Temple and Schur bounds for Cr₃Mn as a triangle with a dangling site

Sites 1, 2, 4 are Cr³⁺ (s = 3/2); site 3 is Mn²⁺ (s = 5/2). H = Σ J Sᵢ·Sⱼ over 4 bonds (model values, cm⁻¹):
J = 20 on 1–2
J = 5 on 1–3, 3–4
J = 4 on 2–3
Bound E(S), the lowest energy of total spin S, and find the ground state's spin.

Bounds are rounded outwards (lower ones down, upper ones up), and the terms of Schur's sum are rounded up. Errors and differences come from the printed numbers.

With S(…) summing spins, H is H₀ = 20 S₁·S₂ + 5 S(1,2,4)·S₃ plus V = −S₂·S₃. If S(1,2) and S(1,2,4) have spins a and b, H₀ has Kambe's levels ε = 10 a(a+1) − 2.5 b(b+1) + 2.5 S(S+1) − 96.875. Also −S₂·S₃ ≥ −(3/2)×(5/2) = −3.75.

By Weyl, a sector's nth level is at least its nth ε − 3.75; ρ is this bound for n = 2. Its first Kambe state has ⟨H⟩ = η ≥ E, where each bond of V adds J × projection factors × the dot product of the groups it joins. V's squared elements w to other states follow from 6j symbols, and only nonzero ones are listed. Temple gives E ≥ η − Σw/(ρ − η) if η < ρ. The Schur complement gives E ≥ L if L < ρ and Σ w/(ε − 3.75 − L) ≤ η − L.

S = 1, 9 multiplets: (a, b) = (0, 3/2) at ε = −101.25, (1, 5/2) at −93.75, (1, 3/2) at −81.25, (2, 7/2) at −71.25, …
  η = −101.25 + 0 = −101.25, and ρ = −97.5.
  To (1, 5/2) at −93.75: w = 7/4 = 1.75
  To (1, 3/2) at −81.25: w = 147/16 = 9.1875
  Temple: E ≥ −101.25 − 10.9375/3.75 ≥ −104.167.
  Schur: L = −102.161 works, as 1.75/4.661 + 9.1875/17.161 ≤ 0.3755 + 0.5354 = 0.9109 ≤ 0.911.

S = 0, 3 multiplets: (a, b) = (1, 5/2) at ε = −98.75, (2, 5/2) at −58.75, (3, 5/2) at 1.25.
  η = −98.75 − 1×(1/5)×(−35/4) = −97, and ρ = −62.5.
  To (2, 5/2) at −58.75: w = 63/20 = 3.15
  Temple: E ≥ −97 − 3.15/34.5 ≥ −97.092.
  Schur: L = −97.092 works, as 3.15/34.592 ≤ 0.0911 ≤ 0.092.

Diagonalization certifies −101.88474 ≤ E(1) ≤ −101.88473. Errors from that upper end, relative to η − E ≈ −101.25 + 101.88473 = 0.63473, with Schur and Ritz keeping the lowest Kambe states exactly:
  Weyl: ≥ −105 (491%)
  Temple: ≥ −104.167 (360%)
  1 state: ≥ −102.161 (44%), ≤ −101.25 (100%)
  2 states: ≥ −101.995 (17%), ≤ −101.439 (70%)
  3 states: ≥ −101.88536 (0.099%), ≤ −101.8799 (0.76%)
  5 states: ≥ −101.88487 (0.022%), ≤ −101.8834 (0.21%)
  8 states: ≥ −101.88474 (<0.01%), ≤ −101.88473 (<0.01%)
Second-order perturbation theory, −101.25 − 1.75/7.5 − 9.1875/20 ≈ −101.943, is too low by 9.2% of η − E.

For other spins Weyl gives E(2) ≥ −95 from (0, 3/2), E(3) ≥ −80 from (0, 3/2), E(4) ≥ −60 from (0, 3/2), and no less for the rest. So S = 1 is lowest, by between −97.092 + 101.88473 = 4.79273 and −97 + 101.88474 = 4.88474 cm⁻¹.